Mean-field theory and entanglement in the transverse-field Ising model on a triangle

Each site has a spin ½ with Pauli matrices X, Y, Z, and a string is a product of these. Is the lowest energy of a product of single-site states also a lower bound on the lowest eigenvalue E₀?
  (a) H = −Z₁Z₂ − Z₁Z₃ − Z₂Z₃ − X₁ − X₂ − X₃
  (b) H = −Z₁Z₂ − Z₁Z₃ − Z₂Z₃ − 2X₁ − 2X₂ − 2X₃
  (c) H = 4Z₁Z₂ + 2Z₁Z₃ + 4Z₂Z₃ − 5X₁ − 5X₂ − 5X₃

Bounds are rounded outwards (lower ones down, upper ones up). Percentages come from the rounded numbers as printed.

(a) Such a product, with Bloch vectors (xᵢ, yᵢ, zᵢ), has the energy E = −z₁z₂ − z₁z₃ − z₂z₃ − x₁ − x₂ − x₃. Each vector has length at most 1, so with one Lagrange multiplier for each site,
  L = 2(x₁² + z₁²) + 2(x₂² + z₂²) + 2(x₃² + z₃²) ≤ 6,
and completing the squares gives
  2E + L + 3/2 = (1/2)(2x₁ − 1)² + (1/2)(2x₂ − 1)² + (1/2)(2x₃ − 1)² + (1/2)(2z₁ − z₂ − z₃)² + (3/2)(z₂ − z₃)².
So every product of single-site states, and every mixture of them, has E ≥ −(6 + 3/2)/2 = −15/4 = −3.75.

Now allow entanglement, and take the state (unnormalized, with Z = 1 on ↑):
  3|↑↑↑⟩ + |↑↑↓⟩ + |↑↓↑⟩ + |↑↓↓⟩ + |↓↑↑⟩ + |↓↑↓⟩ + |↓↓↑⟩ + 3|↓↓↓⟩ on sites 1, 2 and 3, with ⟨X₁⟩ = ⟨X₂⟩ = ⟨X₃⟩ = ⟨Z₁Z₂⟩ = ⟨Z₁Z₃⟩ = ⟨Z₂Z₃⟩ = 2/3
This gives ⟨H⟩ = −2/3 − 2/3 − 2/3 − 2/3 − 2/3 − 2/3 = −4. That is 6.7% deeper than the bound on products. So mean-field theory gives no lower bound, and every ground state is entangled.

On any set of mutually anticommuting strings P, Σ⟨P⟩² ≤ 1, because the operator Σ⟨P⟩P has the mean Σ⟨P⟩² and squares to that same number. These inequalities can be added with weights. The weighted sets
  1 × {Z₁Z₂, X₁}
  1 × {Z₁Z₃, X₃}
  1 × {Z₂Z₃, X₂}
add up to ⟨Z₁Z₂⟩² + ⟨Z₁Z₃⟩² + ⟨Z₂Z₃⟩² + ⟨X₁⟩² + ⟨X₂⟩² + ⟨X₃⟩² ≤ 3. By Cauchy–Schwarz, with each squared coupling divided by its coefficient in that sum,
  ⟨H⟩² ≤ 3·(1 + 1 + 1 + 1 + 1 + 1) = 18,
so all states have ⟨H⟩ ≥ −3√2 ≥ −4.2427.

Hence −4.2427 ≤ E₀ ≤ −4, a gap of 6.1% of the trial energy's depth below the spectrum's mean (at 0). Numerically (uncertified) E₀ ≈ −4.0000, so the lower bound has all of the slack.

(b) Here E = −z₁z₂ − z₁z₃ − z₂z₃ − 2x₁ − 2x₂ − 2x₃. With
  L = 2(x₁² + z₁²) + 2(x₂² + z₂²) + 2(x₃² + z₃²) ≤ 6,
we have
  2E + L + 6 = 2(x₁ − 1)² + 2(x₂ − 1)² + 2(x₃ − 1)² + (1/2)(2z₁ − z₂ − z₃)² + (3/2)(z₂ − z₃)².
So every product of single-site states has E ≥ −(6 + 6)/2 = −6.

Now allow entanglement, and take the state:
  5|↑↑↑⟩ + 3|↑↑↓⟩ + 3|↑↓↑⟩ + 3|↑↓↓⟩ + 3|↓↑↑⟩ + 3|↓↑↓⟩ + 3|↓↓↑⟩ + 5|↓↓↓⟩ on sites 1, 2 and 3, with ⟨X₁⟩ = ⟨X₂⟩ = ⟨X₃⟩ = 12/13, ⟨Z₁Z₂⟩ = ⟨Z₁Z₃⟩ = ⟨Z₂Z₃⟩ = 4/13
This gives ⟨H⟩ = −4/13 − 4/13 − 4/13 − 2·(12/13) − 2·(12/13) − 2·(12/13) = −84/13 ≤ −6.4615. That is 7.7% deeper than the bound on products, so the ground state is entangled.

The weighted sets
  1 × {Z₁Z₂, X₁}
  1 × {Z₁Z₃, X₃}
  1 × {Z₂Z₃, X₂}
add up to ⟨Z₁Z₂⟩² + ⟨Z₁Z₃⟩² + ⟨Z₂Z₃⟩² + ⟨X₁⟩² + ⟨X₂⟩² + ⟨X₃⟩² ≤ 3. By Cauchy–Schwarz,
  ⟨H⟩² ≤ 3·(1 + 1 + 1 + 4 + 4 + 4) = 45,
so all states have ⟨H⟩ ≥ −3√5 ≥ −6.7083.

Hence −6.7083 ≤ E₀ ≤ −6.4615, a gap of 3.8% of the trial energy's depth below the spectrum's mean (at 0). Numerically E₀ ≈ −6.4641, so the lower bound has 99% of the slack.

(c) Here E = 4z₁z₂ + 2z₁z₃ + 4z₂z₃ − 5x₁ − 5x₂ − 5x₃. With
  L = 5(x₁² + z₁²) + 5(x₂² + z₂²) + 5(x₃² + z₃²) ≤ 15,
we have
  2E + L + 15 = 5(x₁ − 1)² + 5(x₂ − 1)² + 5(x₃ − 1)² + (1/5)(5z₁ + 4z₂ + 2z₃)² + (1/5)(3z₂ + 4z₃)² + z₃².
So every product of single-site states has E ≥ −(15 + 15)/2 = −15.

Now allow entanglement, and take the state:
  2|↑↑↑⟩ + 3|↑↑↓⟩ + 4|↑↓↑⟩ + 3|↑↓↓⟩ + 3|↓↑↑⟩ + 4|↓↑↓⟩ + 3|↓↓↑⟩ + 2|↓↓↓⟩ on sites 1, 2 and 3, with ⟨X₁⟩ = ⟨X₃⟩ = 18/19, ⟨X₂⟩ = 17/19, ⟨Z₁Z₂⟩ = ⟨Z₂Z₃⟩ = −6/19, ⟨Z₁Z₃⟩ = 1/19
This gives ⟨H⟩ = 4·(−6/19) + 2·(1/19) + 4·(−6/19) − 5·(18/19) − 5·(17/19) − 5·(18/19) = −311/19 ≤ −16.3684. That is 9.1% deeper than the bound on products, so the ground state is entangled.

The weighted sets
  5 × {Z₁Z₂, X₁}
  1 × {Z₁Z₂, X₂}
  3 × {Z₁Z₃, X₃}
  4 × {Z₂Z₃, X₂}
  2 × {Z₂Z₃, X₃}
add up to 6⟨Z₁Z₂⟩² + 3⟨Z₁Z₃⟩² + 6⟨Z₂Z₃⟩² + 5⟨X₁⟩² + 5⟨X₂⟩² + 5⟨X₃⟩² ≤ 15. By Cauchy–Schwarz,
  ⟨H⟩² ≤ 15·(16/6 + 4/3 + 16/6 + 25/5 + 25/5 + 25/5) = 325,
so all states have ⟨H⟩ ≥ −5√13 ≥ −18.0278.

Hence −18.0278 ≤ E₀ ≤ −16.3684, a gap of 10% of the trial energy's depth below the spectrum's mean (at 0). Numerically E₀ ≈ −16.3882, so the lower bound has 99% of the slack.